Ising model on the breathing pyrochlore lattice, with J₁, J₂, J₄ and J₄′

The infinite breathing pyrochlore lattice has sites (0,0,0), (2,2,0), (2,0,2), (0,2,2), repeated with periods (5,5,0), (5,0,5) and (0,5,5), with metric R² = x² + y² + z². Each site has a spin σ = ±1, and H = Σ J σᵢσⱼ, counting each pair once, with couplings labelled by symmetry class.

class | R² | example | pairs per site
1 | 8 | (0,0,0) to (2,2,0) | 3/2
2 | 18 | (−3,−3,0) to (0,0,0) | 3/2
4 | 50 | (0,0,0) to (−5,5,0) | 3
4′ | 50 | (0,0,0) to (5,5,0) | 3

Bound the ground-state energy per site, E₀, for (J₁, J₂, J₄, J₄′) = (2, −1, 1, 1), (3, 2, −1, 2), (6, −3, −1, 1), (6, 1, −1, 1) and (5, −4, 5, −5).

With spatial averages C = ⟨σᵢσⱼ⟩, the energy per site is E = (3/2)J₁C₁ + (3/2)J₂C₂ + 3J₄C₄ + 3J₄′C₄′. An inequality that holds in every state of a small cluster can be averaged over all the cluster's symmetry images. That makes it a linear constraint on these moments in any configuration, periodic or not. Below, a, b, c, … are the values on a cluster's sites, in order, and brackets give the classes of their pairs. Each step adds a constraint that the last optimum violates, and minimizes E again. The steps were picked from a wider search, with the final certificate known.

For (2, −1, 1, 1), E = 3C₁ − (3/2)C₂ + 3C₄ + 3C₄′. Term by term, E ≥ −21/2 at the moments (C₁, C₂, C₄, C₄′) = (−1, 1, −1, −1).
On the equilateral triangle a (5,−5,0), b (0,0,0), c (5,0,5) [ab in class 4; ac, bc in 4′], ⟨(a+b+c)²⟩ = 3 + 2C₄ + 4C₄′ ≥ 1, as the sum is odd, so L₁ = 1 + C₄ + 2C₄′ ≥ 0. It was −2 at the last optimum; now linear programming gives E ≥ −15/2 at (−1, 1, −1, 0).
On the equilateral triangle a (0,0,0), b (2,2,0), c (2,0,2) [all pairs in class 1], (a+b+c)² ≥ 1 gives L₂ = 1 + 3C₁ ≥ 0. It was −2; now E ≥ −11/2 at (−1/3, 1, −1, 0).
On (0,0,0), (−5,5,0), (−5,0,5) [all pairs in class 4], (a+b+c)² ≥ 1 gives L₃ = 1 + 3C₄ ≥ 0. It was −2; now E ≥ −9/2 at (−1/3, 1, −1/3, −1/3).
The certificate is E + 9/2 = (3/2)L₁ + L₂ + (1/2)L₃ + (3/2)(1 − C₂), in which no term is negative. From above, a search of periodic cells suggests σ = −1 only where y ≡ 0, 7 mod 10 (8-site cell). Per cell 8 of 12, 0 of 12, 16 of 24 and 16 of 24 pairs are antiparallel, which matches the optimum, so E₀ = −9/2.
Relative to the ordering energy (a uniformly random configuration’s energy minus this one’s), 9/2, the gap went 133%, 67%, 22%, 0, and dropping one constraint reopens it to 44% (L₁), 44% (L₂) or 22% (L₃). For general couplings the multipliers are 3J₄′/2 on L₁, J₁/2 on L₂, (2J₄ − J₄′)/2 on L₃ and −3J₂/2 on (1 − C₂). Varying J₂ alone, the proof holds for J₂ ≤ 0. Above 0 the structure is beaten by σ = −1 only where 2x + y ≡ 0, 6, 7, 9 mod 10 (8-site cell), with moments (−1/3, −1/3, −1/3, −1/3).

For (3, 2, −1, 2), E = (9/2)C₁ + 3C₂ − 3C₄ + 6C₄′. With L₁ to L₃, E ≥ −27/2 at (−1/3, −1, 1, −1).
On (−3,−3,0), (0,0,0), (2,2,0) [bc in 1; ab in 2; ac in 4′], (a+b+c)² ≥ 1 gives L₄ = 1 + C₁ + C₂ + C₄′ ≥ 0. It was −4/3; now E ≥ −19/2 at (−1/3, 1/3, 1, −1).
On a (5,2,−3), b (5,5,0), c (0,0,0), d (0,2,2) [cd in 1; ab in 2; bc, da in 4′], one of a = b, b ≠ c, c ≠ d, d ≠ a must fail. Their failure rates obey (1 − C₂)/2 + 2(1 + C₄′)/2 + (1 + C₁)/2 ≥ 1, or L₅ = 2 + C₁ − C₂ + 2C₄′ ≥ 0. It was −2/3; now E ≥ −9 at (0, 0, 1, −1).
The certificate is E + 9 = (15/4)L₄ + (3/4)L₅ + 3(1 − C₄) + (3/4)(1 + C₄′). Take σ = −1 only at (−3,−3,0), (0,0,0), (−8,2,0), (−5,5,0), (2,0,2), (0,2,2), (7,5,2), (5,7,2), (0,−5,5), (2,−3,5), (−5,0,5), (−3,2,5), (0,−3,7), (−3,0,7), (5,2,7), (2,5,7), with periods (10,10,0), (10,0,10), (0,10,10) (32-site cell). Per cell 24 of 48, 24 of 48, 0 of 96 and 96 of 96 pairs are antiparallel, which matches the optimum, so E₀ = −9.
Relative to the ordering energy, 9, the gap went 50%, 5.6%, 0, and dropping one constraint reopens it to 50% (L₄) or 5.6% (L₅). The simpler choice of σ = −1 only at (2,5,−3), (0,7,−3), (2,2,0), (−3,7,0), (−8,0,2), (2,0,2), (0,2,2), (−3,5,2), with periods (5,0,5), (5,10,−5), (−5,10,5) (16-site cell) has moments (−1/6, −1/6, 1, 0), so the certificate's nonzero terms are L₄ = 2/3, L₅ = 2 and 1 + C₄′ = 1, and it lies (15/4)·(2/3) + (3/4)·2 + (3/4)·1 = 19/4 above the lower bound.

For (6, −3, −1, 1), E = 9C₁ − (9/2)C₂ − 3C₄ + 3C₄′. With L₁ to L₅, E ≥ −23/2 at (−1/3, 1, 1, −1/3).
On the parallelogram a (0,0,0), b (−3,0,−3), c (2,5,−3), d (5,5,0) [ab, cd in 2; bc in 4; da in 4′], one of a = b, b = c, c = d, d ≠ a must fail. Their failure rates obey 2(1 − C₂)/2 + (1 − C₄)/2 + (1 + C₄′)/2 ≥ 1, or L₆ = 2 − 2C₂ − C₄ + C₄′ ≥ 0. It was −4/3; now E ≥ −53/6 at (−1/3, 1/9, 1, −7/9).
On the parallelogram a (−3,5,2), b (−5,5,0), c (0,0,0), d (2,0,2) [ab, cd in 1; bc in 4; da in 4′], one of a ≠ b, b = c, c ≠ d, d ≠ a must fail. Their failure rates obey 2(1 + C₁)/2 + (1 − C₄)/2 + (1 + C₄′)/2 ≥ 1, or L₇ = 2 + 2C₁ − C₄ + C₄′ ≥ 0. It was −4/9; now E ≥ −17/2 at (−1/3, 1/3, 1, −1/3).
On (−3,0,−3), (0,0,0), (−5,5,0) [ab in 2; ac in a further class 3, with R² = 38; bc in 4], (a−b+c)² ≥ 1 gives 1 − C₂ − C₄ + C₃ ≥ 0. On a (0,−3,−3), b (7,−3,0), c (0,0,0), d (2,2,0), e (2,0,2) [cd, ce, de in 1; ac in 2; ad, ae, be in 3; bd in 4; ab, bc in a further class 5, with R² = 58], ⟨(c+d+e−a−b)²⟩ = 5 + 6C₁ − 2C₂ − 2C₄ − 6C₃ ≥ 1, so 2 + 3C₁ − C₂ − C₄ − 3C₃ ≥ 0. Adding these two with weights 3 and 1 cancels C₃ and leaves L₈ = 5 + 3C₁ − 4C₂ − 4C₄ ≥ 0. It was −4/3, but (−1/3, 1/3, 2/3, −2/3) still reaches −17/2.
On a (−3,0,−3), b (−3,−3,0), c (0,0,0), d (2,2,0), e (2,0,2), f (0,2,2), add these lines, whose means follow the arrows:
  2(cd + ce + cf + de + df + ef) → 12C₁
  ac + bc − 4ab → −2C₂
  3(ae + bd) → 6C₄′
  af + bf − (ad + be) → 0, in class 3
Over 2⁶ states the least sum is −8, so L₉ = 4 + 6C₁ − C₂ + 3C₄′ ≥ 0. It was −1/3; now E ≥ −33/4 at (−1/3, 1/2, 1/2, −1/2).
The certificate is E + 33/4 = (15/16)L₂ + (3/4)L₆ + (9/16)L₈ + (3/4)L₉. Take σ = −1 only at (−3,0,−3), (2,5,−3), (−3,−3,0), (0,0,0), (−8,2,0), (−5,5,0), (−8,0,2), (0,2,2), (−3,5,2), (5,7,2), (−5,0,5), (−3,2,5), (0,5,5), (2,7,5), (0,−3,7), (5,2,7), with periods (10,10,0), (10,0,10), (0,10,10) (32-site cell). Per cell 32 of 48, 12 of 48, 24 of 96 and 72 of 96 pairs are antiparallel, which matches the optimum, so E₀ = −33/4.
Relative to the ordering energy, 33/4, the gap went 39%, 7.1%, 3.0%, 3.0%, 0, and dropping one constraint reopens it to 8.1% (L₂), 3.0% (L₆), 3.0% (L₈) or 3.0% (L₉). As C₄ = 1/2 + (13/8)L₂ + (3/2)L₆ − (5/8)L₈ − (1/2)L₉, any configuration within ε of E₀ has 1/2 − (10/9)ε ≤ C₄ ≤ 1/2 + 2ε.

For (6, 1, −1, 1), E = 9C₁ + (3/2)C₂ − 3C₄ + 3C₄′. With L₁ to L₉, E ≥ −15/2 at (−1/3, −1/3, 1, −1/3).
On a (−3,−3,0), b (0,0,0), c (2,2,0), d (−5,−3,2), e (2,0,2), f (0,2,2), add:
  2bf + ad + bc + be + ce + cf + ef → 8C₁
  ab → C₂
  −2df → −2C₄
  ac → C₄′
  ae − bd → 0, in class 3
Over 2⁶ states the least sum is −4, so L₁₀ = 4 + 8C₁ + C₂ − 2C₄ + C₄′ ≥ 0. It was −4/3; now E ≥ −93/14 at (−1/7, −1/7, 1, −5/7).
On a (−5,2,−3), b (0,0,0), c (−5,5,0), d (2,0,2), e (0,2,2) [bd, be, de in 1; ac in 2; ab, ce in 3; ae, bc in 4; ad, cd in a further class 7, with R² = 78], ⟨(b+d+e−a−c)²⟩ = 5 + 6C₁ + 2C₂ − 4C₄ − 4C₃ − 4C₇ ≥ 1, so 2 + 3C₁ + C₂ − 2C₄ − 2C₃ − 2C₇ ≥ 0. On a (−3,0,−3), b (−5,−5,0), c (0,0,0), d (2,0,2), e (0,2,2) [cd, ce, de in 1; ac in 2; ab, ae in 3; ad, bc in 4′; bd, be in 7], ⟨(a+b+c+d+e)²⟩ = 5 + 6C₁ + 2C₂ + 4C₄′ + 4C₃ + 4C₇ ≥ 1, so 2 + 3C₁ + C₂ + 2C₄′ + 2C₃ + 2C₇ ≥ 0. Adding these two cancels C₃ and C₇ and leaves 4 + 6C₁ + 2C₂ − 2C₄ + 2C₄′ ≥ 0, or L₁₁ = 2 + 3C₁ + C₂ − C₄ + C₄′ ≥ 0. It was −2/7; now E ≥ −51/8 at (−1/4, 1/4, 3/4, −3/4).
The certificate is E + 51/8 = (3/16)L₅ + (15/16)L₇ + (3/8)L₁₀ + (21/16)L₁₁. Take σ = −1 only at (−3,0,−3), (2,5,−3), (−3,−3,0), (0,0,0), (−8,2,0), (−5,5,0), (−8,0,2), (0,2,2), (−3,5,2), (5,7,2), (2,−3,5), (−5,0,5), (−3,2,5), (0,5,5), (0,−3,7), (5,2,7), with periods (10,10,0), (10,0,10), (0,10,10) (32-site cell). Per cell 30 of 48, 18 of 48, 12 of 96 and 84 of 96 pairs are antiparallel, which matches the optimum, so E₀ = −51/8.
Relative to the ordering energy, 51/8, the gap went 18%, 4.2%, 0, and dropping one constraint reopens it to 0.84% (L₁₀) or 4.2% (L₁₁). Dropping just L₅ or L₇ costs nothing. The simpler choice of σ = −1 only at (2,5,−3), (0,7,−3), (2,2,0), (−3,7,0), (−8,0,2), (2,0,2), (0,2,2), (−3,5,2), with periods (5,0,5), (5,10,−5), (−5,10,5) (16-site cell) has moments (−1/6, −1/6, 1, 0), so the certificate's nonzero terms are L₅ = 2, L₇ = 2/3, L₁₀ = 1/2 and L₁₁ = 1/3, and it lies (3/16)·2 + (15/16)·(2/3) + (3/8)·(1/2) + (21/16)·(1/3) = 13/8 above the lower bound.

For (5, −4, 5, −5), E = (15/2)C₁ − 6C₂ + 15C₄ − 15C₄′. With L₁ to L₁₁, E ≥ −57/2 at (−1/3, 1, −1/3, 1).
On the sites of L₁, (a+b−c)² ≥ 1 gives L₁₂ = 1 + C₄ − 2C₄′ ≥ 0. It was −4/3; now E ≥ −37/2 at (−1/3, 1, −1/3, 1/3).
On the sites of L₄, (b+c−a)² ≥ 1 gives L₁₃ = 1 + C₁ − C₂ − C₄′ ≥ 0. It was −2/3; now E ≥ −29/2 at (−1/3, 1/3, −1/3, 1/3).
On a (5,0,−5), b (0,5,−5), c (0,0,0), d (2,2,0), e (5,5,0) [cd in 1; de in 2; ad, bd in 3; ab, ac, bc in 4; ae, be, ce in 4′], ⟨(a+b+c+d−e)²⟩ = 5 + 2C₁ − 2C₂ + 6C₄ − 6C₄′ + 4C₃ ≥ 1, so 2 + C₁ − C₂ + 3C₄ − 3C₄′ + 2C₃ ≥ 0. On a (0,0,0), b (2,2,0), c (5,5,0), d (5,0,5), e (0,5,5) [ab in 1; bc in 2; bd, be in 3; cd, ce, de in 4; ac, ad, ae in 4′], ⟨(c+d+e−a−b)²⟩ = 5 + 2C₁ − 2C₂ + 6C₄ − 6C₄′ − 4C₃ ≥ 1, so 2 + C₁ − C₂ + 3C₄ − 3C₄′ − 2C₃ ≥ 0. Adding these two cancels C₃ and leaves 4 + 2C₁ − 2C₂ + 6C₄ − 6C₄′ ≥ 0, or L₁₄ = 2 + C₁ − C₂ + 3C₄ − 3C₄′ ≥ 0. It was −2/3; now E ≥ −23/2 at (−1/3, 2/3, −1/3, 0).
On a (5,0,−5), b (0,5,−5), c (0,−3,−3), d (−3,0,−3), e (7,0,−3), f (5,2,−3), g (2,5,−3), k (0,7,−3), l (0,0,0), m (2,2,0), o (5,5,0), p (5,−3,2), r (2,0,2), s (0,2,2), t (−3,5,2), u (7,5,2), v (5,7,2), w (5,0,5), β (0,5,5), add:
  4(lm + mr + ms) + 3(lr + ls + rs) + af + bg + ef + gk + ou + ov → 27C₁
  −(cl + dl + pr + rw + st + sβ) − 2(fg + fm + fo + gm + go + mo) → −18C₂
  3(ab + al + bl + er + eu + ks + kv + ru + sv) + cf + cp + dg + dt + fp + gt + ow + oβ + wβ → 36C₄
  −(cs + dr + lw + lβ + ps + rt) − 3(ao + bo + eg + fk + fv + gu) − 4(fs + gr + lo) → −36C₄′
  ag + am + bf + bm + em + eo + fu + gv + km + ko + mu + mv − (cm + cr + dm + ds + lp + lt + mp + mt + mw + mβ + rβ + sw) → 0, in class 3
Over 2¹⁹ states the least sum is −27, so L₁₅ = 3 + 3C₁ − 2C₂ + 4C₄ − 4C₄′ ≥ 0. It was −2/3; now E ≥ −21/2 at (−1/3, −1/3, −1/3, 1/3).
The certificate is E + 21/2 = 3L₁₄ + (3/2)L₁₅. Take σ = −1 only at (0,2,−8), (2,5,−3), (0,7,−3), (0,0,0), (−8,2,0), (−3,7,0), (2,0,2), (0,5,5), with periods (5,0,5), (5,10,−5), (−5,10,5) (16-site cell). Per cell 16 of 24, 16 of 24, 32 of 48 and 16 of 48 pairs are antiparallel, which matches the optimum, so E₀ = −21/2.
Relative to the ordering energy, 21/2, the gap went 171%, 76%, 38%, 9.5%, 0, and dropping one constraint reopens it to 13% (L₁₄) or 9.5% (L₁₅). The simpler choice of σ = −1 only where y ≡ 0, 7 mod 10 (8-site cell) has moments (−1/3, 1, −1/3, −1/3), so the certificate's nonzero term is L₁₄ = 2/3, and it lies 3·(2/3) = 2 above the lower bound.

The searches whose results were kept took 3 s.